Proving Temple's hypothesis for ¹A₁, ³A₁ and ³E in BeH₃⁵⁺ (regular tetrahedron, R = 0.8 bohr)

Two electrons move in the continuum around fixed nuclei: Be, H(1), H(2) and H(3) form a regular tetrahedron of edge R, where R = 0.8. In atomic units Ĥ = h₁ + h₂ + 1/r₁₂, with h = −∇²/2 − 4/r_Be − 1/r_H(1) − 1/r_H(2) − 1/r_H(3). Energies omit the nuclear repulsion, 3·1/0.8 + 3·4/0.8 = 18.75. The point group is C3v, with Be at (0, 0, 0.28), H(1) at (0.46, 0, −0.37), H(2) at (−0.23, 0.40, −0.37) and H(3) at (−0.23, −0.40, −0.37). In each of the sectors ¹A₁ (totally symmetric), ³A₁ and ³E (transforming like x), the levels are E₀ ≤ E₁ ≤ …, with each multiplet counted once. How much repulsion must a bound on E₁ keep for Temple's inequality to bound E₀?

Bounds are rounded outwards (lower ones and ρ down, upper ones up). Gaps and widths come from the printed numbers, and the gaps are rounded up.

For a normalized ψ of K symmetrized correlated Gaussians, λ = ⟨Ĥ⟩ is an upper bound and r = (Ĥ − λ)ψ is the residual. If λ < ρ ≤ E₁, then (Ĥ − E₀)(Ĥ − ρ) ≥ 0, which gives Temple's E₀ ≥ λ − ‖r‖²/(ρ − λ). Even with half its kinetic energy, h is certified to stay above −21. So with T the electrons' kinetic energy and any s > 0, Ĥ + c ≥ (T + s)/2 for c = 42 + s/2. Dividing the product by Ĥ + c discounts the residual's short wavelengths, and gives the weighted bound E₀ ≥ λ − μ(ρ + c)/(ρ − λ) for a certified μ ≥ 2⟨r|(T + s)⁻¹|r⟩. Both norms are rounded up far enough to cover the rounding of λ.

The states of h below −1.15 are counted by the eigenvalues above 1 of its Birman–Schwinger kernel. Expanding that in 2024 Sturmians, with a bound on the rest, shows that eigenvalue number 31 is at most 0.938, so there are only 30: 11×a₁ + 9×e + a₂. Gaussian orbitals |i⟩ approximate those, and 4×a₁ + 3×e more, marked °, allow for correlation. Bounds on their residuals prove h ≥ Σ eᵢ|i⟩⟨i| − 1.15(1 − P), where P projects on all 40. These are the main ones used below, with their radius about the centre of charge, their mean inverse distance from each kind of centre (which shows where they sit) and their e:

orbital | √⟨r²⟩ | ⟨1/r_Be⟩ | ⟨1/r_H(1)⟩ | e
1a₁ | 0.484 | 3.94 | 1.33 | −11.847
2a₁ | 0.840 | 1.56 | 1.58 | −6.153
1e | 0.974 | 1.27 | 1.21 | −5.057
3a₁ | 1.36 | 1.20 | 0.76 | −4.056
4a₁ | 1.7 | 0.80 | 0.81 | −2.823
2e | 1.6 | 0.81 | 0.80 | −2.783
3e | 1.7 | 0.71 | 0.72 | −2.611
4e | 2.2 | 0.63 | 0.60 | −2.384
6a₁ | 2.7 | 0.59 | 0.44 | −2.049
7a₁ | 3.2 | 0.45 | 0.46 | −1.577
5e | 3.1 | 0.45 | 0.45 | −1.557
11a₁ | 4.5 | 0.36 | 0.29 | −1.233
12a₁° | 2.0 | 1.30 | 1.18 | −0.610
10e° | 1.6 | 1.31 | 1.45 | −0.418
14a₁° | 1.7 | 2.58 | 1.02 | 0.268
15a₁° | 0.73 | 3.84 | 1.73 | 4.636

Without repulsion a configuration has its bare energy, the sum of its e. A state with an electron outside P is only known to lie above −11.847 − 1.15 = −12.997, a ceiling on every bound from these orbitals. Bazley's projection restores part of the repulsion: by Cauchy–Schwarz, 1/r₁₂ is at least the operator that is (Q r₁₂ Q)⁻¹ on a set Q of configurations and 0 elsewhere, so that replacement lowers every level. A bound is set either by an eigenvalue of the matrix inside Q or by something left outside. Q starts from the lowest two configurations. Each later step adds the lowest one outside if that holds the bound down, and otherwise the one that gains most at that step. The first few give a certificate: with their bare energies D on a diagonal and a rounded matrix M ≥ Q r₁₂ Q, completing squares in D + M⁻¹ − x leaves as many negative ones as there are eigenvalues below x. That is done with the exact M⁻¹ and shown rounded, without terms under 0.0005, and rounding M and x can leave it a little below the table's row for the same configurations. The conclusions use each table's last row, and not these short certificates. Each table also shows how far below λ the two bounds on E₀ fall with that ρ, rounded up.

¹A₁ has 15·16/2 (a₁⊗a₁) + 12·13/2 (e⊗e) + 1·2/2 (a₂⊗a₂) = 199 configurations. With K = 128 (77 s), λ = −21.3691594, ‖r‖² = 1.20, s = 10, c = 47 and μ = 6.18×10⁻⁶.

added to Q | its bare energy | ρ set by | ρ | ρ − λ | Temple gap | weighted gap
nothing |  | 1a₁ 2a₁ | −18.000 | 3.3691594 | 0.357 | 0.0000532
(1a₁)² | −11.847 − 11.847 = −23.694 | 1a₁ 2a₁ | −18.000 | 3.3691594 | 0.357 | 0.0000532
1a₁ 2a₁ | −11.847 − 6.153 = −18.000 | Q's matrix | −16.833 | 4.5361594 | 0.265 | 0.0000411
1a₁ 4a₁ | −11.847 − 2.823 = −14.670 | Q's matrix | −16.801 | 4.5681594 | 0.263 | 0.0000409
1a₁ 15a₁° | −11.847 + 4.636 = −7.211 | Q's matrix | −16.779 | 4.5901594 | 0.262 | 0.0000407
1a₁ 12a₁° | −11.847 − 0.610 = −12.457 | Q's matrix | −16.751 | 4.6181594 | 0.260 | 0.0000405
1a₁ 7a₁ | −11.847 − 1.577 = −13.424 | Q's matrix | −16.722 | 4.6471594 | 0.259 | 0.0000403
all 199 |  | Q's matrix | −16.610 | 4.7591594 | 0.253 | 0.0000395

Dropping the repulsion already gives ρ > λ. For the first three, with x = −16.803:

rows of M | rows of M⁻¹, to four decimals | diagonal of D + M⁻¹ − x
0.551  −0.122  −0.022 | 1.8770  0.2703  0.0582 | −5.0140
−0.122  0.894  −0.217 | 0.2703  1.1929  0.1541 | −0.0041
−0.022  −0.217  1.718 | 0.0582  0.1541  0.6023 | 2.7353

The quadratic form is about −5.014(v₁ − 0.054v₂ − 0.012v₃)² + 2.736(v₃ + 0.057v₂)² + 0.0014v₂². Outside Q nothing is below 1a₁ 3a₁ at −15.903, so E₁ ≥ −16.803, against the table's −16.801.

³A₁ has 15·14/2 (a₁⊗a₁) + 12·11/2 (e⊗e) = 171 configurations. With K = 128 (68 s), λ = −16.892319, ‖r‖² = 1.16, s = 10, c = 47 and μ = 2.16×10⁻⁵.

added to Q | its bare energy | ρ set by | ρ | ρ − λ | Temple gap | weighted gap
nothing |  | 1a₁ 3a₁ | −15.903 | 0.989319 | 1.18 | 0.000679
1a₁ 2a₁ | −11.847 − 6.153 = −18.000 | 1a₁ 3a₁ | −15.903 | 0.989319 | 1.18 | 0.000679
1a₁ 3a₁ | −11.847 − 4.056 = −15.903 | Q's matrix | −15.115 | 1.777319 | 0.653 | 0.000388
1a₁ 6a₁ | −11.847 − 2.049 = −13.896 | Q's matrix | −15.092 | 1.800319 | 0.645 | 0.000383
1a₁ 14a₁° | −11.847 + 0.268 = −11.579 | Q's matrix | −15.075 | 1.817319 | 0.639 | 0.000380
1a₁ 11a₁ | −11.847 − 1.233 = −13.080 | Q's matrix | −15.059 | 1.833319 | 0.633 | 0.000377
2a₁ 3a₁ | −6.153 − 4.056 = −10.209 | Q's matrix | −15.055 | 1.837319 | 0.632 | 0.000376
all 171 |  | Q's matrix | −15.028 | 1.864319 | 0.623 | 0.000371

Dropping the repulsion already gives ρ > λ. For the first three, with x = −15.093:

rows of M | rows of M⁻¹, to four decimals | diagonal of D + M⁻¹ − x
1.020  −0.063  −0.015 | 0.9838  0.0522  0.0131 | −1.9232
−0.063  1.275  −0.344 | 0.0522  0.8175  0.1134 | 0.0075
−0.015  −0.344  2.487 | 0.0131  0.1134  0.4179 | 1.6149

The quadratic form is about −1.923(v₁ − 0.027v₂ − 0.007v₃)² + 1.615(v₃ + 0.070v₂)² + 0.0009v₂². Outside Q nothing is below 1a₁ 4a₁ at −14.670, so E₁ ≥ −15.093, against the table's −15.092.

³E has 15·12 (a₁⊗e) + 12·11/2 (e⊗e) + 12·1 (e⊗a₂) = 258 configurations. With K = 128 (69 s), λ = −15.83081, ‖r‖² = 1.91, s = 10, c = 47 and μ = 7.10×10⁻⁵.

added to Q | its bare energy | ρ set by | ρ | ρ − λ | Temple gap | weighted gap
nothing |  | 1a₁ 2e | −14.630 | 1.20081 | 1.60 | 0.00192
1a₁ 1e | −11.847 − 5.057 = −16.904 | 1a₁ 2e | −14.630 | 1.20081 | 1.60 | 0.00192
1a₁ 2e | −11.847 − 2.783 = −14.630 | 1a₁ 3e | −14.458 | 1.37281 | 1.40 | 0.00169
1a₁ 3e | −11.847 − 2.611 = −14.458 | 1a₁ 4e | −14.231 | 1.59981 | 1.20 | 0.00146
1a₁ 4e | −11.847 − 2.384 = −14.231 | Q's matrix | −13.972 | 1.85881 | 1.03 | 0.00127
1a₁ 5e | −11.847 − 1.557 = −13.404 | Q's matrix | −13.955 | 1.87581 | 1.02 | 0.00126
1a₁ 10e° | −11.847 − 0.418 = −12.265 | Q's matrix | −13.936 | 1.89481 | 1.01 | 0.00124
all 258 |  | Q's matrix | −13.918 | 1.91281 | 0.999 | 0.00123

Dropping the repulsion already gives ρ > λ. For the first three, with x = −13.973:

rows of M | rows of M⁻¹, to four decimals | diagonal of D + M⁻¹ − x
1.058  −0.073  −0.039 | 0.9491  0.0452  0.0220 | −1.9819
−0.073  1.527  0.009 | 0.0452  0.6571  −0.0025 | 0.0001
−0.039  0.009  1.661 | 0.0220  −0.0025  0.6026 | 0.1176

The quadratic form is about −1.982(v₁ − 0.023v₂ − 0.011v₃)² + 0.118(v₃ − 0.017v₂)² + 0.0011v₂². Outside Q nothing is below 1a₁ 4e at −14.231, so E₁ ≥ −14.231.

Below, E₀ is enclosed by λ and the smallest gap. Separate Ritz calculations bound E₁ from above. The width of E₀'s enclosure is given relative to the ionization energy (the ion's ground energy, from a separate trial function, less this level's upper bound: −11.846 + 21.369 = 9.523 for ¹A₁, −11.846 + 16.892 = 5.046 for ³A₁, −11.846 + 15.830 = 3.984 for ³E).

sector | leading configurations of E₀ → E₁ (uncertified) | E₀ | width | E₁ | E₁ − E₀
¹A₁ | (1a₁)² (98%) → 1a₁ 2a₁ (96%) | [−21.3691989, −21.3691594] | 0.00041% | [−16.61, −16.528] | [4.759, 4.842]
³A₁ | 1a₁ 2a₁ (99%) → 1a₁ 3a₁ (98%) | [−16.892690, −16.892319] | 0.0074% | [−15.028, −15.011] | [1.864, 1.882]
³E | 1a₁ 1e (98%) → 1a₁ 2e (96%) | [−15.83204, −15.83081] | 0.031% | [−13.918, −13.890] | [1.912, 1.943]

The second Ritz value of ψ's Gaussians, −16.486 in ¹A₁, −14.997 in ³A₁ and −13.625 in ³E, is above E₁ and would be a false ρ. The lowest triplet is ³A₁, as the same methods give ³E ≥ −15.83204 and at least −12.997 in every other sector.